CH₃ torsion in methoxyacetylene: the A–E splitting

The CH₃ group of methoxyacetylene (SMILES C#COC) turns about its C–O bond. In cm⁻¹, on 2π-periodic functions,

H = −6.11 d²/dφ² + V, V = 536(1 − cos 3φ)/2 + 2(1 − cos 6φ)/2.

V was fitted to MP2/def2-TZVPP energies along a relaxed scan, and F = 6.11 comes from the reduced moment of inertia; the rounded numbers define H.

H mixes the waves exp(imφ) only within a class of m modulo 3. Let E_A and E_E be the lowest levels for m ≡ 0 and m ≡ 1, and bound δ = E_E − E_A. All claims are about this model, not about experiment.

Bounds, including derived ones, are rounded outwards (lower ones down, upper ones up). Widths, ratios and the difference of two Ritz values come from the printed numbers.

With c = cos 3φ, V = 270 − 268c − 2c² ≥ 0. The positive function exp(bc) has local energy Hψ/ψ = V + 54.99(bc − b²(1 − c²)). At b = 1.44 that is 155.9727 − 188.8144c + 112.0273c², least at c = 0.843, so by Barta's inequality both levels are at least 76.41.

In plane waves the diagonal is 6.11m² + 269, and m is coupled to m ± 3 by −134 and to m ± 6 by −0.5. For E_E keep the 5 waves m = −5, −2, 1, 4, 7, whose diagonal entries are 421.75, 293.44, 275.11, 366.76, 568.39. The lowest eigenvector of this block is about (0.234, 0.585, 0.675, 0.371, 0.104), and gives E_E ≤ 84.99.

Since V ≥ 0 and E_E ≤ 85, on the omitted waves H − E_E is at least the diagonal matrix 6.11m² − 85, which is 306.04 at m = −8, 526 at m = 10, 654.31 at m = −11 and 947.59 at m = 13, and larger beyond. Eliminating them (a Schur complement) therefore takes at most Σₘ H_am H_mb/(6.11m² − 85) from the block, as a matrix in a and b. The corners lose 134²/306.04 + 0.5²/654.31 = 58.672 at m = −5 and 134²/526 + 0.5²/947.59 = 34.137 at m = 7; the off-diagonal entries beside them lose 0.219 and 0.127, and the diagonal loses 0.000817 at m = −2 and 0.000475 at m = 4. With 80.65 subtracted from its diagonal, the lowered block has the positive pivots 282.4, 149.0, 73.52, 40.25, 0.47. So E_E ≥ 80.65.

Keeping more waves of least |m| in each class gives:

waves | E_A | E_E | δ | width/final δ | time
1 | ≤ 269.0 | ≤ 275.2 | no bound | – | 6 ms
3 | [21, 105] | [−158, 109] | [−263, 88] | 70000 | 10 ms
5 | [81.70, 84.26] | [80.65, 84.99] | [−3.7, 3.3] | 1400 | 20 ms
7 | [82.728, 82.784] | [82.71, 82.83] | [−0.08, 0.11] | 38 | 30 ms
9 | [82.74185, 82.74245] | [82.7466, 82.7482] | [0.0041, 0.0064] | 0.46 | 100 ms
11 | [82.7419567, 82.7419601] | [82.746948, 82.746959] | [0.004987, 0.005003] | 0.0032 | 70 ms
13 | [82.741957187, 82.741957198] | [82.746949415, 82.746949454] | [0.004992217, 0.004992267] | 1.0×10⁻⁵ | 100 ms

With 1 wave the omitted floor, 54.99 at |m| = 3, is not above the rounded upper bound 269, so E_A has no Schur bound. Barta's bound misses E_A by 6.3, or 1300 times δ, and the Schur bound overtakes it with 5 waves. The two levels' brackets separate with 9 waves. The difference of two Ritz values is no bound: with 7 waves it is 0.046. For methoxyacetylene the splitting is 149.66 to 149.67 MHz, 0.000817 of the free rotor's value 6.11 cm⁻¹.

Changing one thing at a time:

change | waves | E_A | δ | lower end/0.004992217
CD₃ (F = 3.45) | 17 | [62.897, 62.898] | [7.029×10⁻⁵, 7.030×10⁻⁵] | 0.0141
CT₃ (F = 2.55) | 19 | [54.333, 54.334] | [4.338×10⁻⁶, 4.339×10⁻⁶] | 0.000869
cos 6φ term dropped | 13 | [82.242, 82.243] | [0.00507281, 0.00507285] | 1.02
coefficient 536 lowered to 460 | 13 | [76.433, 76.434] | [0.01108, 0.01109] | 2.22
coefficient 536 raised to 620 | 13 | [89.211, 89.212] | [0.002182, 0.002183] | 0.437

Without the term in cos 6φ H is Mathieu's operator with q = 536/54.99 ≈ 9.74723. The deep-well formula 329.94·√(2/π)·q^(3/4)·exp(−4√q) gives 0.005476, which is 1.08 times the certified 0.00507281.

Gaps and ratios use the printed bounds unless stated. Intermediate decimals and uncertified values are each rounded from full precision. The final splitting is the row with 13 waves.